Consistent marginals for the spin-1 XXZ comb with a field along x

Each cell n ∈ ℤ has spins aₙ and bₙ of length 1 (ħ = 1), and

H = Σₙ [aˣₙaˣₙ₊₁ + aʸₙaʸₙ₊₁ + 2 aᶻₙaᶻₙ₊₁ + 0.5 (aˣₙbˣₙ + aʸₙbʸₙ) + aᶻₙbᶻₙ − 0.5 (aˣₙ + bˣₙ)].

Bound the ground-state energy per cell, e, by requiring a cluster's density matrix to look translation invariant.

Gaps and percentages come from the printed, rounded numbers, unless stated otherwise.

On the consecutive sites a₁, b₁, a₂, sharing each term equally among its copies gives

K = aˣ₁aˣ₂ + aʸ₁aʸ₂ + 2 aᶻ₁aᶻ₂ + (1/2) (aˣ₁bˣ₁ + aʸ₁bʸ₁) + aᶻ₁bᶻ₁ − (1/4) (aˣ₁ + aˣ₂) − (1/2) bˣ₁,

whose translates add up to H. The lowest of the 27 levels of K is −3.6950. So e ≥ −3.6950 (bounds are verified and rounded outwards). Averaged over translations, the true state has the same reduced density matrix (marginal) on a₁ and a₂, and minimizing ⟨K⟩ under that condition raises the bound to −3.6074. To see what matters, each row below requires one more operator to have the same mean on all its copies in the cluster. Each was picked for its gain and simplicity, from up to 13 tried at that step.

operator | copies' means in the previous optimal density matrix | e ≥ | part of the full gain so far
aˣₙ | −0.20, 0.33 | −3.6204 | 85%
(aᶻₙ)² | 0.854, 0.868 | −3.6074 | 100%

The multipliers of these conditions add terms that cancel between translates. Rounded, they give the certificate

K′ = aˣ₁aˣ₂ + aʸ₁aʸ₂ + 2 aᶻ₁aᶻ₂ + 0.5 (aˣ₁bˣ₁ + aʸ₁bʸ₁) + aᶻ₁bᶻ₁ − 0.55 aˣ₁ + 0.05 aˣ₂ − 0.5 bˣ₁ − 1.75 (aᶻ₁)² + 1.75 (aᶻ₂)².

The lowest of the 27 levels of K′ is −3.60765. So e ≥ −3.6077. The last row's −3.6074 uses the multipliers before rounding, in a separate certificate.

On a₁…a₃, equal shares give −3.3901, and equal marginals on a₁b₁a₂ and a₂b₂a₃ give −3.3047.

operator | copies' means in the previous optimal density matrix | e ≥ | part of the full gain so far | lost if only this row is dropped (from unrounded values)
aˣₙ | 0.06, −0.06, 0.21 | −3.3768 | 16% | 37%
(aᶻₙ)² | 0.940, 0.919, 0.953 | −3.3544 | 42% | 4%
aˣₙbˣₙ + aʸₙbʸₙ | −0.39, −0.13 | −3.3241 | 77% | 6%
bᶻₙaᶻₙ₊₁ | 0.793, 0.839 | −3.3226 | 79% | 12%
aᶻₙbᶻₙ | −0.856, −0.807 | −3.3103 | 93% | 10%
aˣₙ(bᶻₙ)² | 0.071, 0.064 | −3.3097 | 94% | 0.1%
(aᶻₙ)²bˣₙ | 0.430, 0.422 | −3.3091 | 95% | 0.7%

Rounded, the multipliers of these conditions give

K″ = 0.5 (aˣ₁aˣ₂ + aʸ₁aʸ₂) + 0.5 (aˣ₂aˣ₃ + aʸ₂aʸ₃) + aᶻ₁aᶻ₂ + aᶻ₂aᶻ₃ + 0.1 (aˣ₁bˣ₁ + aʸ₁bʸ₁) + 0.4 (aˣ₂bˣ₂ + aʸ₂bʸ₂) − 0.4 aᶻ₁bᶻ₁ + 1.4 aᶻ₂bᶻ₂ − 0.14 aˣ₁ − 0.34 aˣ₂ − 0.02 aˣ₃ − 0.25 bˣ₁ − 0.25 bˣ₂ + 0.4 (aᶻ₁)² − 0.66 (aᶻ₂)² + 0.26 (aᶻ₃)² − 0.64 bᶻ₁aᶻ₂ + 0.64 bᶻ₂aᶻ₃ + 0.08 aˣ₁(bᶻ₁)² − 0.08 aˣ₂(bᶻ₂)² + 0.14 (aᶻ₁)²bˣ₁ − 0.14 (aᶻ₂)²bˣ₂.

The lowest of the 243 levels of K″ is −3.31003. So e ≥ −3.3101. The last row's −3.3091 uses the multipliers before rounding, and the full −3.3047 uses all the conditions, in separate certificates.

Matrix-product states of bond dimension χ give e ≤ −3.293 (χ = 2), −3.2976 (χ = 4) and −3.2979 (χ = 8 to 32). The best product state found has −3.1237, so the correlation energy is about 0.1742. The table's three lower bounds impose no condition, equal means for the terms of H, and equal marginals. The gap from the third to −3.2979 is given relative to the correlation energy.

best cluster tried of each length | states | no condition | terms of H | marginals | gap | time
a₁b₁a₂ | 27 | −3.6950 | −3.6204 | −3.6074 | 178% | 0.02 s
a₁…b₂ | 81 | −3.540 | −3.540 | −3.540 | 139% | 0.08 s
a₁…a₃ | 243 | −3.3901 | −3.352 | −3.3047 | 3.9% | 2 s

Hence −3.3047 ≤ e ≤ −3.2979. The lower bound comes from the marginals on a₁…a₃, by a separate certificate that is not printed. On a₁…a₃, operators outside H close 87% of the gap left at −3.352.

uncertified mean | optimum on 3 spins | on 5 | trial state
aˣₙaˣₙ₊₁ + aʸₙaʸₙ₊₁ | −0.838 | −0.290 | −0.265
aᶻₙaᶻₙ₊₁ | −0.848 | −0.920 | −0.929
aˣₙbˣₙ + aʸₙbʸₙ | −0.161 | −0.183 | −0.170
aᶻₙbᶻₙ | −0.645 | −0.850 | −0.861
aˣₙ | 0.046 | 0.030 | 0.031
bˣₙ | 0.648 | 0.435 | 0.428
(aᶻₙ)² | 0.858 | 0.951 | 0.957

The optimum has entropy 0.08 bits on a₁b₁a₂ but 1.45 on a₁, a drop that no translation-invariant state can have. On a₁…a₃ the drop is 0.16 bits.

With coefficient g on O = aˣₙ + bˣₙ, equal marginals within a₁…a₃ and freshly optimized trial states with χ ≤ 16 give:

g | e ≥ | e ≤ | product state | gap | ⟨O⟩ at the optimum | in the trial state
−0.25 | −3.2147 | −3.2092 | −3.0320 | 3.1% | 0.249 | 0.244
−0.5 | −3.3047 | −3.2979 | −3.1237 | 3.9% | 0.465 | 0.459
−0.75 | −3.4452 | −3.4351 | −3.2651 | 5.9% | 0.652 | 0.632
−1 | −3.627 | −3.610 | −3.446 | 10% | 0.793 | 0.768
−1.5 | −4.071 | −4.046 | −3.893 | 16% | 0.970 | 0.960